Raising a lower bound one Pauli string at a time: 10 electrons in 8 orbitals of dihydroxycarbene with its O1–C–O3–H5 dihedral at 180°

Dihydroxycarbene (CH₂O₂, SMILES O[C]O, with its heavy atoms numbered from the left), turned about its C–O3 bond so that the dihedral O1–C–O3–H5 is 180° (from 0°). Bond lengths in Å: O1–H4, O3–H5 0.99. We keep 10 electrons in 8 delocalized RHF/cc-pVDZ orbitals, named by their main parts, and freeze the other 14. Filled in the mean field: 1 = σ(O1–H4) + sp(O1), 2 = σ(O3–H5), 3 = σ(O1–H4) − sp(O1), 4 = p(O1) + p(O3), 5 = p(O1) − p(O3). Empty: 6 = p(C), 7 = σ*(O3–H5) + σ*(O1–H4), 8 = σ*(O3–H5) − σ*(O1–H4).

We keep only the states in which each of the orbital pairs (1, 8), (2, 7) and (4, 6) holds one up and one down electron. Orbitals 3 and 5 stay full. Each electron is then a qubit, which is 0 in the first orbital of its pair and 1 in the second. Qubits 1, 2 and 3 are the pairs' up electrons, and 4, 5 and 6 their down electrons. Leaving out states can only raise the energy, so a lower bound for these qubits is not one for the whole active space. In Pauli strings, with rounded coefficients in millihartree and without its constant or any very small terms, H is defined as the average of this sum and its image under the exchange of qubits 1 ↔ 4, 2 ↔ 5 and 3 ↔ 6:
120 X1 − 1162 Z1 − 124 X2 − 1002 Z2 + 154 X3 − 638 Z3 + 15 X1X2 + 2 X1Z2 + 16 Y1Y2 + 2 Z1X2 − 94 Z1Z2 + 28 X1X3 − 11 X1Z3 − 6 Z1X3 + 97 X1X4 − 103 X1Z4 + 61 Z1Z4 − 13 X1X5 + 7 X1Z5 + 3 Z1X5 − 39 Z1Z5 + 42 X1X6 − 15 X1Z6 − 22 Z1X6 + 8 Z1Z6 − 35 X2X3 + 20 X2Z3 − 7 Z2X3 + 4 Z2Z3 + 124 X2X5 + 72 X2Z5 + 51 Z2Z5 − 49 X2X6 + 26 X2Z6 − 15 Z2X6 + 9 Z2Z6 + 75 X3X6 − 104 X3Z6 + 43 Z3Z6

E₀ is the lowest eigenvalue of this H. Its energy is linear in the moments, the expectation values of Pauli strings. As H is real, we can take the state to be real, so that strings with an odd number of Y's have moment zero. We also average the state over the exchange, so that a string and its image have the same moment. Minimizing ⟨H⟩ over all values of the moments that meet a chosen set of necessary conditions is a semidefinite program, and gives a lower bound (the moment or sum-of-squares hierarchy, or bootstrap).

The conditions that we impose are:
- Box bounds: every moment is within ±1.
- The square O†O has ⟨O†O⟩ ≥ 0 for every real combination O of the operators in a chosen basis, so that their moment matrix ⟨A†B⟩ is positive semidefinite. The basis can hold 1 and any string on one or two qubits, times i if it has an odd number of Y's. Products follow from X² = Y² = Z² = 1, XY = iZ, YZ = iX and ZX = iY. A moment enters the program when it first appears in H or in a condition, so a larger basis can bring new unknowns. So we test a candidate on the known part of its matrix, leaving out the operators whose products with it are new moments.

This H is small enough to diagonalize, so we do that first. To make a trial state, we take the main kets of the exact lowest state, and optimize and round their amplitudes. This trial state, which we don't normalize, gives an upper bound. Its kets give the qubits in order, with Z = 1 on 0 and Z = −1 on 1.
ψ = 1000|000000⟩ − 61|001001⟩ − 55|010010⟩ − 38|100100⟩ + 14|001010⟩ + 14|010001⟩ + 11|001000⟩ − 11|001100⟩ + 11|000001⟩ − 11|100001⟩ + 8|011000⟩ + 8|000011⟩ − 6|101000⟩ − 6|000101⟩ + 4|011011⟩ + 3|100000⟩ − 3|010000⟩ + 3|000100⟩ + 3|010100⟩ − 3|000010⟩ + 3|100010⟩ + 2|110110⟩ + 2|101101⟩
Its energy is U ≈ −2775.656, and its correlation energy, counted from its first ket, is 16.7. By the gap we mean U minus the lower bound, and by a gain or loss a rise or fall of the lower bound. We also use E₀ to judge our progress and decide when to stop.

We start with these operators in the basis:
Basis: 1, X1, iY1, Z1, X2, iY2, Z2, X3, iY3, Z3, X4, iY4, Z4, X5, iY5, Z5, X6, iY6, Z6
The bound is then −2780.86.

At each step we look for single operators or small groups that would rule out the current minimizer, and shortlist them, mainly by cheap estimates that use ψ. We try each candidate by solving again, and keep the one that raises the bound most per operator. Those that we show or work through are picked afterwards: the winner, and a sample that favours large gains and violations. Choices are made before rounding, and ties or very near ties are broken arbitrarily. Gains, losses and computed bounds follow from the rounded gaps, so a very small gain or loss shows as zero. Moments, matrix entries, weights and other diagnostics are each rounded from unrounded values, so they can disagree in the last digits, or show as zero when small. Numbers are computed in floating point unless they are called proved. Proved bounds are rounded outwards, and the windows between them come from the printed numbers, as do percentages. By the minimizer we mean the optimal moments, taken near their analytic centre if they aren't unique.

The dual solution is a certificate: it writes ⟨H⟩ as the bound plus nonnegative terms, such as weighted squares. A term's slack is its value in ψ, so the slacks add up to the gap and show where the bound, or ψ, falls short. In a tight certificate, an operator's square can therefore have a large weight only if the operator nearly annihilates ψ. A certificate's split into squares isn't unique, so squares that we quote in different places can come from different splits. If a square averages to −v at the minimizer, forcing it up to zero should raise the bound by about kv²/2, where k is its stiffness. A new operator often gains more than that, since it allows other squares too. One extra solve gives the stiffness of every square: 1/k = gᵀ(∇²Φ)⁻¹g, where g is the gradient of that average with respect to the independent moments, and Φ = −μ Σ log det is the interior-point solver's barrier, summed over the blocks and scalar inequalities, at the central path's point with μ = gap/200.

Step 1. The gap is 5.20. We try 29 candidates, and show 12.
Terms with most slack, taking at most one from each block: the square of Z2 + Z5 − 0.87 Z1 − 0.87 Z4 + … with weight 28 has 2.0.
(a) The minimizer has ⟨Z2Z3⟩ = 0.999 (0.985 in ψ) and ⟨Y2Y5⟩ = 0.14. For O = Z2 − Z3 + 0.1 iX2Y5,
⟨O†O⟩ = 2.01 − 2⟨Z2Z3⟩ − 0.2⟨Y2Y5⟩ = 2.0100 − 1.9980 − 0.0280 = −0.0160, against 0.017 in ψ.
Adding iX2Y5 would bring in 4 new moments, and give the enlarged matrix the lowest eigenvalue −0.027, whose eigenvector's square has stiffness 6100, which suggests a gain of 2.2. It gains 2.17.
(b) The minimizer has ⟨Y3Y6⟩ = 0.168 (0.12 in ψ; coefficient 0 in ⟨H⟩). For O = Z2 − Z3 − 0.2 iX3Y6,
⟨O†O⟩ = 2.04 − 2⟨Z2Z3⟩ − 0.4⟨Y3Y6⟩ = 2.040 − 1.998 − 0.067 = −0.025, against 0.021 in ψ.
Adding iX3Y6 would bring in 4 new moments, and give eigenvalue −0.039 and stiffness 2100, so we expect 1.6. It gains 1.83.
Gains from other candidates: Z1X2 → 0.84; Z1X5 and iZ1Y5 → 0.87; X2Z4 → 0.85; X2Z4 and iY2Z4 → 0.87; X2Z5 and iY2Z5 → 1.82; iY2X5 → 2.17; iZ2Y5 → 1.82; iY3X6 → 1.83; iZ3Y6 → 1.83; iZ4Y5 → 0.85.
We keep iX2Y5.

Step 2. The gap is 3.03. We try 29 candidates, and show 10.
(a) The minimizer has ⟨Z3Z6⟩ = 0.940 (1.00 in ψ), ⟨Y3Y6⟩ = 0.17 (0.12 in ψ; coefficient 0 in ⟨H⟩), ⟨X3X6⟩ = −0.16 (−0.12 in ψ; coefficient 75 in ⟨H⟩, counting every term with this moment) and ⟨Z3⟩ = 0.985. For O = iY3 + 0.5 X3 − 0.5 iY3Z6 + 0.2 X6,
⟨O†O⟩ = 1.54 − 2⟨Z3⟩ + 0.5⟨Z3Z6⟩ + 0.2⟨X3X6⟩ − 0.2⟨Y3Y6⟩ = 1.540 − 1.970 + 0.470 − 0.032 − 0.034 = −0.026, against 0.0073 in ψ.
Adding iY3Z6 would bring in 5 new moments, and give eigenvalue −0.019 and stiffness 8900, so we expect 1.6. It gains 1.76.
(b) The minimizer has ⟨Y3Y6⟩ = 0.167 (0.12 in ψ; coefficient 0 in ⟨H⟩) and ⟨Z1Z3⟩ = 0.997 (0.988 in ψ). For O = Z1 − Z3 − 0.2 iX3Y6,
⟨O†O⟩ = 2.04 − 2⟨Z1Z3⟩ − 0.4⟨Y3Y6⟩ = 2.040 − 1.994 − 0.067 = −0.021, against 0.014 in ψ.
Adding iX3Y6 would bring in 5 new moments, and give eigenvalue −0.036 and stiffness 2300, so we expect 1.5. It gains 1.75.
Gains from other candidates: X1X4 → 0.87; X1Z4 → 0.92; Z1X4 and iZ1Y4 → 0.93; iZ1Y6, iZ3Y6 and iZ4Y6 → 1.85; iY3X6 → 1.75; Y3Y6 → 1.75; Z3X6 → 1.75; iZ3Y6 → 1.76.
We keep iY3Z6.

Step 3. The gap is 1.271. We try 29 candidates, and show 9.
The minimizer has ⟨Z1Z4⟩ = 0.980 (0.999 in ψ), ⟨Z1⟩ = 0.9950, ⟨X1X4⟩ = −0.09 and ⟨Y1Y4⟩ = 0.10. For O = Z1 + Z4 + 0.2 iX1Y4 − 2,
⟨O†O⟩ = 6.04 + 2⟨Z1Z4⟩ − 0.4⟨Y1Y4⟩ − 8⟨Z1⟩ + 0.4⟨X1X4⟩ = 6.040 + 1.960 − 0.040 − 7.960 − 0.036 = −0.036, against 0.0038 in ψ.
Adding iX1Y4 would bring in 6 new moments, and give eigenvalue −0.0088 and stiffness 15000, so we expect 0.58. It gains 0.872.
Gains from other candidates: X1Z4 and iY1Z4 → 0.786; iY1X4 → 0.872; Y1Y4 → 0.746; iY1Z4 → 0.781; Z1X4 and iZ1Y4 → 0.786; iZ1Y4 → 0.781; Z1Z4 → 0.414; Z1Z5 → 0.179.
We keep iX1Y4. The new certificate has iX1Y4 in the square of Z1 − 0.8 X1 + 0.12 iX1Y4 − 1.32 + …, with weight 63.

Step 4. The gap is 0.399. We try 29 candidates, and show 9.
Terms with most slack: the square of Z2 − 0.62 Z1 + 0.34 Z5 − 0.67 + … with weight 76 has 0.19.
(a) The minimizer has ⟨Y1Y2X4X5⟩ = −0.24 (0.00 in ψ; coefficient 0 in ⟨H⟩) and ⟨Z1⟩ = 0.997. For O = iX1Y4 − Y1Y4 + 0.2 iX2Y5,
⟨O†O⟩ = 2.04 − 2⟨Z1⟩ + 0.4⟨Y1Y2X4X5⟩ = 2.040 − 1.994 − 0.096 = −0.050, against 0.047 in ψ.
Adding Y1Y4 would bring in 4 new moments, and give eigenvalue −0.029 and stiffness 120, so we expect 0.050. It gains 0.147.
(b) The minimizer has ⟨Z2⟩ = 0.993. For O = X2X5 + iX2Y5 + 0.2 iX1Y4,
⟨O†O⟩ = 2.04 − 2⟨Z2⟩ + 0.4⟨Y1Y2X4X5⟩ = 2.040 − 1.986 − 0.096 = −0.042, against 0.053 in ψ.
Adding X2X5 would bring in 4 new moments, and give eigenvalue −0.029 and stiffness 120, so we expect 0.050. It gains 0.160.
Gains from other candidates: iZ1Y2 → 0.143; X1X4 → 0.154; Y2Y5 → 0.152; Z2Z6 → 0.012; Z3Z5 → 0.012; Z4X5 → 0.123; iZ4Y5 → 0.144.
We keep X2X5. To see why X2X5 and iX2Y5 go together, note that X2X5|000000⟩ = −iX2Y5|000000⟩. So this ket of ψ is annihilated by X2X5 + iX2Y5. Its square averages to 0.013 in ψ, against 1.0 for X2X5 alone. The new certificate has X2X5 in the square of Z2 + 0.85 iX2Y5 + 0.73 X2X5 − 1.07 + …, with weight 52.

Step 5. The gap is 0.239. We try 30 candidates, and show 6.
Terms with most slack: the square of Z1 − 0.86 Z2 − 0.64 iY3 − 0.54 X4 + … with weight 51 has 0.08.
The off-diagonal moments that lower the minimizer's energy most, relative to ψ, are ⟨X2X6⟩ = 0.031 (0.026 in ψ; coefficient −49 in ⟨H⟩), ⟨X1X6⟩ = −0.024 (−0.021 in ψ; coefficient 42 in ⟨H⟩) and ⟨X2⟩ = −0.0043 (−0.0051 in ψ; coefficient −124 in ⟨H⟩).
add | lowest eigenvector of the enlarged matrix | eigenvalue −v | eigenvector's square in ψ | k | kv²/2 | gain
iY1X6 | 0.7 Z1 − 0.4 Z3 + 0.4 Z6 + 0.03 iY1X6 + … | −0.00074 | 0.00062 | 110000 | 0.030 | 0.056
Y2Y6 | 0.6 Z2 + 0.4 Z6 − 0.03 Y2Y6 − 0.7 + … | −0.00069 | 0.00035 | 160000 | 0.038 | 0.037
Z2Z6 | 0.5 Z2 + 0.5 Z6 − 0.5 Z2Z6 − 0.5 + … | −0.0025 | 0.00084 | 18000 | 0.056 | 0.018
iY3X4 | 0.7 Z4 + 0.4 Z3 − 0.4 Z6 + 0.03 iY3X4 + … | −0.00077 | 0.00058 | 110000 | 0.033 | 0.064
iY3Z5 | 0.8 iY3 + 0.6 X3 − 0.2 iY3Z5 − 0.1 X5 + … | −0.00041 | 0.00032 | 410000 | 0.034 | 0.032
Z3X5, iZ3Y5 | 0.5 iY5 + 0.5 X5 − 0.5 iZ3Y5 − 0.5 Z3X5 + … | −0.0035 | 0.00008 | 15000 | 0.092 | 0.041
We keep iY3X4.

Step 6. The gap is 0.175. We try 31 candidates, and show 7.
Terms with most slack: the square of X5 + 0.94 X2 + 0.89 iY5 + 0.85 Z2 + … with weight 52 has 0.060.
add | eigenvector | −v | in ψ | k | kv²/2 | gain
Z2Z3 | 0.5 Z2 + 0.5 Z3 − 0.5 Z2Z3 − 0.5 + … | −0.0014 | 0.00032 | 13000 | 0.013 | 0.007
Z2Z6 | 0.5 Z2 + 0.5 Z6 − 0.5 Z2Z6 − 0.5 + … | −0.0022 | 0.00084 | 15000 | 0.036 | 0.014
iY3X5 | 0.6 Z5 + 0.4 Z3 − 0.03 iY3X5 − 0.6 + … | −0.00060 | 0.00043 | 75000 | 0.014 | 0.045
Z3X5, iZ3Y5 | 0.5 iY5 + 0.5 X5 − 0.5 iZ3Y5 − 0.5 Z3X5 + … | −0.0032 | 0.00007 | 13000 | 0.067 | 0.028
iZ3Y5 | 0.7 iY5 + 0.6 X5 − 0.1 X3 − 0.1 iZ3Y5 + … | −0.00030 | 0.00023 | 520000 | 0.023 | 0.026
Z3Z5 | 0.5 Z5 + 0.5 Z3 − 0.5 Z3Z5 − 0.5 + … | −0.0022 | 0.00084 | 15000 | 0.036 | 0.014
iY4X6 | 0.8 Z4 − 0.4 Z5 + 0.011 iY4X6 − 0.4 + … | −0.00010 | 0.00025 | 3300000 | 0.017 | 0.019
We keep iY3X5.

Step 7. The gap is 0.130. We try 29 candidates, and show 8.
add | eigenvector | −v | in ψ | k | kv²/2 | gain
X1X4 | 0.7 iX1Y4 + 0.7 X1X4 + 0.1 Z1 − 0.08 iY3 + … | −0.0036 | 0.0042 | 440 | 0.003 | 0.014
Y1Y4 | 0.7 iX1Y4 − 0.7 Y1Y4 − 0.08 iY3 + 0.08 iY3Z6 + … | −0.0036 | 0.0042 | 440 | 0.003 | 0.012
X3Z5, iY3Z5 | 0.5 iY3 − 0.5 iY3Z5 + 0.5 X3 − 0.5 X3Z5 + … | −0.0011 | 0.00006 | 14000 | 0.008 | 0.012
Y3Y5 | 0.5 iX2Y5 + 0.5 X2X5 + 0.4 Y3Y5 − 0.4 iY3X5 + … | −0.0016 | 0.0028 | 2000 | 0.003 | 0.020
Z3X5, iZ3Y5 | 0.5 iY5 + 0.5 X5 − 0.5 iZ3Y5 − 0.5 Z3X5 + … | −0.0011 | 0.00006 | 14000 | 0.008 | 0.008
iY3X6 | 0.4 Z5 + 0.3 Z3 + 0.05 iY3X6 − 0.8 + … | −0.00032 | 0.00017 | 88000 | 0.005 | 0.014
iX4Y6 | 0.8 Z4 − 0.3 Z5 + 0.01 iX4Y6 − 0.5 + … | −0.000089 | 0.00016 | 4200000 | 0.017 | 0.017
iY4X6 | 0.8 Z4 − 0.3 Z5 + 0.01 iY4X6 − 0.5 + … | −0.000087 | 0.00016 | 4500000 | 0.017 | 0.017
We keep Y3Y5. Note that Y3Y5|000000⟩ = iY3X5|000000⟩. So this ket of ψ is annihilated by Y3Y5 − iY3X5. Its square averages to 0.013 in ψ, against 1.0 for Y3Y5 alone.

Step 8. The gap is 0.110. We try 29 candidates, and show 9.
Terms with most slack: the square of X4 + 0.97 iY4 − 0.88 X2 − 0.85 iY2 + … with weight 108 has 0.032.
add | eigenvector | −v | in ψ | k | kv²/2 | gain
iZ1Y4 | 0.8 iY4 + 0.6 X4 − 0.2 iZ1Y4 + 0.2 X1 + … | −0.000046 | 0.000031 | 5200000 | 0.006 | 0.007
iX2Y4 | 0.6 Z4 − 0.3 Z5 − 0.008 iX2Y4 − 0.6 + … | −0.000050 | 0.00010 | 3700000 | 0.005 | 0.008
iY2X4 | 0.7 Z4 − 0.5 Z5 − 0.006 iY2X4 − 0.4 + … | −0.000032 | 0.00016 | 7600000 | 0.004 | 0.005
iX3Y6 | 0.5 Z3 − 0.4 Z5 − 0.4 Z2 + 0.1 iX3Y6 + … | −0.00037 | 0.00013 | 8400 | 0.001 | 0.009
iY3X6 | 0.5 Z3 − 0.5 Z5 + 0.4 Z6 + 0.1 iY3X6 + … | −0.00037 | 0.00013 | 8600 | 0.001 | 0.008
iZ4Y5 | 0.7 X3 + 0.6 iY3 − 0.3 X5 − 0.2 iZ4Y5 + … | −0.00014 | 0.00022 | 25000 | <0.001 | 0.006
iX4Y6 | 0.7 Z4 − 0.6 Z5 + 0.011 iX4Y6 − 0.2 + … | −0.00011 | 0.00012 | 2800000 | 0.017 | 0.016
iY4X6 | 0.7 Z4 − 0.6 Z5 + 0.011 iY4X6 − 0.2 + … | −0.00011 | 0.00012 | 2500000 | 0.015 | 0.016
Z5Z6 | 0.5 Z5 + 0.5 Z5Z6 − 0.5 Z6 − 0.5 + … | −0.00026 | 0.000085 | 19000 | 0.001 | 0.002
We keep iX4Y6.

With 8 operators added, the bound is −2775.750 and the gap is 0.094. We stop here, because little is left to gain in this way.

Putting every allowed operator into the basis would leave a gap of 0.039.

To see which of the first 7 choices still matter, we take each out of the final basis in turn:
operators | gain when added | loss if removed now
iX2Y5 | 2.17 | 0.289
iY3Z6 | 1.76 | 1.664
iX1Y4 | 0.872 | 0.945
X2X5 | 0.160 | 0.113
iY3X4 | 0.064 | 0.058
iY3X5 | 0.045 | 0.037
Y3Y5 | 0.020 | 0.019

The sum-of-squares certificate for the conditions that we chose, rounded to rational numbers and verified in exact arithmetic, proves E₀ ≥ −2775.750. These are some of its main squares:
weight | operator | slack
350 | X2 + 0.98 iY2 + 0.19 X5 − 0.25 + … | 0.024
293 | iY3 + 0.87 X3 + 0.18 Z3 − 0.18 Z6 + … | 0.018
234 | X4 + 0.99 iY4 − 0.43 Z4 + 0.54 + … | 0.015
190 | iY1 + X1 + 0.19 iY5 + 0.17 X5 + … | 0.007
88 | Z4 − 0.41 Z5 − 0.27 iY5 − 0.63 + … | 0.011
40 | iX2Y5 + 0.92 X2X5 + 0.55 iY5 − 0.62 + … | 0.012
Note that X2|000000⟩ = −iY2|000000⟩. So this ket of ψ is annihilated by X2 + iY2. Its square averages to 0.013 in ψ, against 1.0 for X2 alone.
Note that iY3|000000⟩ = −X3|000000⟩. So this ket of ψ is annihilated by iY3 + X3. Its square averages to 0.017 in ψ, against 1.0 for iY3 alone.
Note that X4|000000⟩ = −iY4|000000⟩. So this ket of ψ is annihilated by X4 + iY4. Its square averages to 0.006 in ψ, against 1.0 for X4 alone.

With the trial state, we have proved −2775.750 ≤ E₀ ≤ −2775.656, a window of 0.094, or 0.56% of ψ's correlation energy. Our earlier diagonalization gave E₀ ≈ −2775.696, so the lower bound is off by 0.054 and the upper by 0.040.